Adsorbed layer on the honeycomb lattice, with V₁ and W

The infinite honeycomb lattice consists of the integer points (x, y) with x − y not divisible by 3, with metric R² = x² + xy + y². Each site has an occupation n = 0 or 1, and H = Σ V nᵢnⱼ + Σ W nᵢnⱼnₖ, counting each pair once, with couplings labelled by symmetry class. The particles model adatoms on the threefold hollows of a close-packed layer, ignoring any lower symmetry of the substrate. W acts on every image of the triangle (1,0), (2,0), (0,1) (3 per site).

class | R² | example | pairs per site
1 | 1 | (1,0) to (0,1) | 3/2

Bound the least energy per site E₀ at each coverage θ from 0 to 1, for (V₁, W) = (6, 1).

With spatial averages θ = ⟨n⟩, P = ⟨nᵢnⱼ⟩ and T = ⟨nᵢnⱼnₖ⟩, the energy per site is E = (3/2)V₁P₁ + 3WT. An inequality that holds in every state of a small cluster can be averaged over all the cluster's symmetry images. That makes it a linear constraint on these moments in any configuration, periodic or not. Below, a, b, c, … are the values on a cluster's sites, in order, and brackets give the classes of their pairs. Coexisting domains of two structures attain the chord between their points (θ, E). Kanamori's method proves a chord to be E₀ by writing E minus the chord as a sum of nonnegative terms.

For (6, 1), E = 9P₁ + 3T. A search of periodic cells suggests these structures, with moments (θ, P₁, T):
I: the empty lattice; (0, 0, 0); E = 0
II: particles only where x − y ≡ 2 mod 3 (2-site cell); (1/2, 0, 0); E = 0
III: vacancies only at (0,−4), (1,−3), (−1,−2), (2,−2), (−3,−1), (0,−1), (4,−1), (6,−1), (−5,0), (−2,0), (2,0), (7,0), (−4,1), (0,1), (3,1), (5,1), (−2,2), (1,2), (6,2), (−4,3), (−1,3), (2,3), (4,3), (−3,4), (0,4), (−2,5), (1,5), (−1,6), (0,7), (2,7), with periods (−5,10), (8,5) (70-site cell); (4/7, 1/7, 1/105); E = 46/35
IV: vacancies only at (0,−4), (1,−3), (−1,−2), (2,−2), (−3,−1), (0,−1), (−2,0), (2,0), (0,1), (3,1), (5,1), (−2,2), (1,2), (−1,3), (2,3), (4,3), (0,4), (1,5), (3,5), (0,7), with periods (−4,8), (9,0) (48-site cell); (7/12, 1/6, 1/72); E = 37/24
V: vacancies only where 7x − y ≡ 1, 4, 10, 14, 16, 20, 26, 29, 31, 35, 40, 44 mod 45 (30-site cell); (3/5, 1/5, 1/45); E = 28/15
VI: vacancies only where 2x − 5y ≡ 1, 2, 5, 13, 16, 17 mod 24 (16-site cell); (5/8, 1/4, 1/24); E = 19/8
VII: vacancies only at (0,1), (2,1), with periods (2,2), (−2,4) (8-site 2×2 cell); (3/4, 1/2, 1/4); E = 21/4
VIII: the full lattice; (1, 1, 1); E = 12

Chord I–II is exact, as E = 9P₁ + 3T ≥ 0.
On the pair a (1,0), b (0,1) [in class 1], L₁ = ⟨(1−a)(1−b)⟩ = 1 − 2θ + P₁ ≥ 0.
On the 10-site cluster a (2,−2), b (0,−1), c (1,−1), d (3,−1), e (1,0), f (2,0), g (−1,1), k (0,1), l (2,1), m (0,2), add these lines, whose means follow the arrows:
  −(a + b + d + g + l + m) − 4(c + f + k) − 8e → −26θ
  ac + bc + df + fl + gk + km → 6P₁
  ae + be + de + eg + el + em − 2(ad + bg + lm) → 0, in a further class 2, with R² = 3
  2(abc + cef + cek + dfl + efk + gkm) + ace + bce + def + efl + egk + ekm → 18T
Over 2¹⁰ states the least sum is −14, so L₂ = 7 − 13θ + 3P₁ + 9T ≥ 0.
Chord II–III is not proved: E − ((92/5)θ − 323/35) = (309/35)L₁ + (2/35)L₂ + (87/35)T ≥ 0 falls 1/35 short, at moments (4/7, 1/7, 0) for which no structure was found.
Chord III–IV is not proved: E − ((191/10)θ − 337/35) = (597/70)L₁ + (11/70)L₂ + (111/70)T ≥ 0 falls 1/35 short, at moments (4/7, 1/7, 0) for which no structure was found.
Chord IV–V is not proved: E − ((39/2)θ − 69/7) = (117/14)L₁ + (3/14)L₂ + (15/14)T ≥ 0 falls 1/42 short.
Chord V–VI is exact, as E − ((61/3)θ − 31/3) = 8L₁ + (1/3)L₂ ≥ 0.
On the centred triangle a (1,−1), b (1,0), c (2,0), d (0,1) [ab, bc, bd in class 1; abc, abd, bcd in T], L₃ = ⟨abcd + b(1−a)(1−c)(1−d)⟩ = θ − 3P₁ + 3T ≥ 0.
Chord VI–VII is exact, as E − (23θ − 12) = 12L₁ + L₃ ≥ 0.
On (1,0), (2,0), (0,1) [ab, ac in class 1; abc in T], L₄ = ⟨a(1−b)(1−c)⟩ = θ − 2P₁ + T ≥ 0.
Chord VII–VIII is exact, as E − (27θ − 15) = 15L₁ + 3L₄ ≥ 0.

So at chemical potential μ the ground state has θ = 5/8 for 61/3 < μ < 23 and θ = 3/4 for 23 < μ < 27. This leaves out the structures next to an unproved chord. A linear program at fixed θ also bounds E₀, starting from the range that the one-site moment leaves each term alone (Fréchet's inequalities). The table gives its bound at the θ of II, III, IV, V, VI and VII as larger clusters are admitted, and the worst gap there, relative to the 21/8 by which II beats a random arrangement with the same θ, which has E = 21/8.

θ | 1/2 | 4/7 | 7/12 | 3/5 | 5/8 | 3/4 | gap
each term alone (Fréchet) | 0 | 9/7 | 3/2 | 9/5 | 9/4 | 21/4 | 4.8%
plus L on ≤ 3 sites | 0 | 9/7 | 3/2 | 9/5 | 9/4 | 21/4 | 4.8%
plus L on ≤ 4 sites | 0 | 9/7 | 3/2 | 9/5 | 19/8 | 21/4 | 2.5%
plus L on ≤ 10 sites | 0 | 9/7 | 55/36 | 28/15 | 19/8 | 21/4 | 1.1%

The searches whose results were kept took 2 s.